Diamagnetism and the Landau bound combined

A particle in the plane has H = Π² + V, where Π = p − A and ħ = 2m = 1. The field curl A is B = 9r/2 + 6, and V = 2r. Enclose its lowest energy E₀ over all angular momenta.

Bounds are rounded outwards (lower ones down, upper ones up). Gaps and percentages come from the rounded numbers as printed.

As [Π₁, Π₂] = iB, Π² − B is a square. By the diamagnetic inequality also Π² ≥ div W − W² for any radial field W, with div W = W′ + W/r. Mixing them in shares θ and 1 − θ gives H ≥ U = V + θB + (1 − θ)(div W − W²).

θ = 1 has U = 13r/2 + 6, and so E₀ ≥ 6.

θ = 0 with W = 1 has
  U = 2r + (1/r − 1) = 2r − 1 + 1/r
  r(U − 9/5) = 2r² − 14r/5 + 1 = 2(r − 7/10)² + 1/50 ≥ 0
so E₀ ≥ 9/5 = 1.8.

θ = 9/10 with W = 2 has
  U = 2r + (9/10)(9r/2 + 6) + (1/10)(2/r − 4) = 121r/20 + 5 + 1/(5r)
  r(U − 36/5) = 121r²/20 − 11r/5 + 1/5 = (121/20)(r − 2/11)² ≥ 0
so E₀ ≥ 36/5 = 7.2.

Upper bound. Take A azimuthal, of size 3r²/2 + 3r. Radial states see the potential 9r⁴/4 + 9r³ + 9r² + 2r. The state ψ = e^(−a²r²/2) has ⟨rⁿ⁺²⟩/⟨rⁿ⟩ = (n + 2)/(2a²) and ⟨r⟩ = √π/(2a), and kinetic energy a². So ⟨H⟩ = a² + 9/(2a⁴) + 27√π/(4a³) + 9/a² + √π/a, which has a minimum near a = 2.15, and a = 9/4 gives E₀ ≤ 81/16 + 128/729 + 16√π/27 + 16/9 + 4√π/9 < 8.854.

So 7.200 ≤ E₀ ≤ 8.854, a gap of 21% of ⟨Π²⟩ (7.97). Numerically (uncertified) E₀ ≈ 8.8005. On the same scale the lower bounds 6.000, 1.800 and 7.200 miss it by 35%, 88% and 20%, and the upper by 0.67%.